The Hartree–Fock weight in PF₂⁺, from energy moments

PF₂⁺ lies in the yz plane, with z pointing from P along the bisector of its two equal bonds. It has P–F = 1.54 Å and ∠FPF = 102°. Ĥ is the Coulomb Hamiltonian of 16 electrons (16 more are frozen) in 11 orbitals: 3b₂² 6a₁² 4b₂² 7a₁² 2b₁² 1a₂² 5b₂² 8a₁² of Hartree–Fock (RHF) in cc-pVDZ, and the 3 virtual combinations closest to the STO-3G space. Its rounded integrals define a finite-basis problem, not the continuum one. Energies are in mEh, with totals counted from E(RHF) = −539.307 Eh. The Fock levels are 3b₂ −1948 (91% on F), 6a₁ −1202 (65% on F), 4b₂ −1073 (85% on F), 7a₁ −1047 (87% on F), 2b₁ −1026 (86% on F), 1a₂ −978 (100% on F), 5b₂ −968 (100% on F), 8a₁ −826 (69% on P), 3b₁ −253 (86% on P), 6b₂ 22 (77% on P) and 9a₁ 69 (69% on P). Percentages are uncertified weights of orbitals on sets of like atoms and, below, of vectors in excitations i → a of the RHF determinant (only the largest are listed).

ψ is the lowest of 2351 ¹A₁ states (in C₂v), with energy E₀. Bound w = |⟨Φ|ψ⟩|², for the RHF determinant Φ, from its Lanczos coefficients a_k (diagonal) and b_k, which encode its energy moments, and a sharp floor under the second level. Bounds are rounded outwards. Widths are taken from the printed bounds; other table entries, intermediate steps and diagnostics use unrounded values.

As exceptions, (V/D)², the share of the variance and the share of the slack come from the printed numbers.

The second ¹A₁ level (76% 2b₁ → 3b₁), rounded down, is β = 333. A verified Cholesky factorization of Ĥ − β plus a rank-one term proves that only ψ lies below it (this step needs the whole matrix, and is not timed below). So w is Φ's whole weight below 333. These are the heaviest excitations in ψ, each with the norm V and mean energy D of its part of ĤΦ, and the first-order weight (V/D)² (all uncertified):
excitation | coupling V | energy D | (V/D)² | weight in ψ
8a₁² → 3b₁² | 58 | 523 | 0.012 | 0.0079
2b₁ → 3b₁ | 0 | – | 0 | 0.0049
8a₁² → 6b₂² | 76 | 1060 | 0.0051 | 0.0036
1a₂ 8a₁ → 3b₁ 6b₂ | 67 | 1045 | 0.0041 | 0.0034
6a₁ 8a₁ → 3b₁² | 55 | 937 | 0.0034 | 0.0034

Their V² make up 15% of the variance, b₁² = 331.39². With a₁ = 0, Cantelli's inequality gives w ≥ 333²/(333² + 331.39²) ≈ 0.502. Next, a₂ = 1869.70, so the Ritz values are 934.85 ∓ √(934.85² + 331.39²) = −57.00 and 1926.70. As E₀ is below the first, averaging (Ĥ − 1926.70)² in Φ gives w ≤ (331.39² + 1926.70²)/1983.70² ≈ 0.972 (Gauss). For the other side, the pivots of the Lanczos matrix minus β start from d₁ = −333, with d₂ = 1869.70 − 333 + 331.39²/333 = 1866.5. Closing the chain with a* = β + b₂²/d₂ = 333 + 982.66²/1866.5 = 850.3 makes β an eigenvalue, with the levels −112.2, 333 and 2499.3 (Gauss–Radau) and the lowest eigenvector (1, −0.3386, 0.3457). No spectrum with these moments has less weight below β (Chebyshev–Markov–Stieltjes), so w ≥ 1/(1 + 0.3386² + 0.3457²) ≈ 0.810.

Repeating this for 10 steps (51 ms to find a_k and b_k), the lowest levels also enclose E₀ (Lehmann, Ritz). The last column uses the uncertified w = 0.93977:
k | a_k | b_k | d_k | a* | E₀ ≥ | E₀ ≤ | w ≥ | w ≤ | width/(1 − w)
1 | 0 | 331 | −333 | 3 | −329.8 | 0 | 0.502 | 1 | 8.3
2 | 1870 | 983 | 1866 | 850 | −112.3 | −56.9 | 0.810 | 0.972 | 2.7
3 | 3332 | 1859 | 2482 | 1725 | −83.7 | −66.4 | 0.893 | 0.959 | 1.1
4 | 4718 | 2613 | 2993 | 2614 | −76.7 | −69.5 | 0.919 | 0.952 | 0.55
5 | 5880 | 3052 | 3266 | 3184 | −74.4 | −70.9 | 0.930 | 0.948 | 0.30
6 | 6531 | 3033 | 3347 | 3082 | −73.3 | −71.7 | 0.9352 | 0.9446 | 0.16
7 | 5574 | 2244 | 2492 | 2355 | −72.85 | −72.18 | 0.9378 | 0.9425 | 0.078
8 | 5325 | 3236 | 2971 | 3858 | −72.69 | −72.35 | 0.9388 | 0.9415 | 0.045
9 | 6259 | 2667 | 2401 | 3295 | −72.63 | −72.46 | 0.9393 | 0.9407 | 0.023
10 | 5602 | 2450 | 2307 | 2934 | −72.600 | −72.530 | 0.93954 | 0.94021 | 0.011

At k = 3, 71% of the slack is in the lower bound, whose spectrum puts 0.082 at 333. The true second level has 0.0070, and the heaviest excited levels have 0.0070 at 334 (76% 2b₁ → 3b₁), 0.0062 at 432 (72% 8a₁² → 3b₁²) and 0.0053 at 768 (43% 6a₁ 8a₁ → 3b₁²), uncertified. Lowering β to 130 or 9 would leave w ≥ 0.759 or 0.351. Knowing E₀ = −72.58 would give Eckart's w ≥ 333/405.58 ≈ 0.821, and Gordon's w ≤ 1/(1 + (72.58/331.39)²) ≈ 0.955, and then [0.919, 0.946] at k = 2, [0.9336, 0.9429] at k = 3 and [0.9372, 0.9414] at k = 4.

Varying ∠FPF, with new orbitals each time:
∠FPF | b₁ | a₂ | b₂ | β | w ≥ (Cantelli) | w at k = 2 | w later | heaviest excitation
90° | 327 | 1845 | 959 | 332 | 0.506 | [0.814, 0.972] | [0.9389, 0.9433] at k = 7 | 0.65% 8a₁² → 3b₁²
102° | 331 | 1870 | 983 | 333 | 0.502 | [0.810, 0.972] | [0.9378, 0.9425] at k = 7 | 0.79% 8a₁² → 3b₁²
120° | 337 | 1879 | 1019 | 312 | 0.461 | [0.784, 0.971] | [0.9337, 0.9371] at k = 8 | 1.1% 8a₁² → 3b₁²
140° | 344 | 1877 | 1076 | 214 | 0.278 | [0.656, 0.970] | [0.9218, 0.9260] at k = 9 | 1.6% 8a₁² → 3b₁²
160° | 352 | 1866 | 1155 | 131 | 0.121 | [0.455, 0.968] | [0.9024, 0.9057] at k = 11 | 2.2% 8a₁² → 3b₁²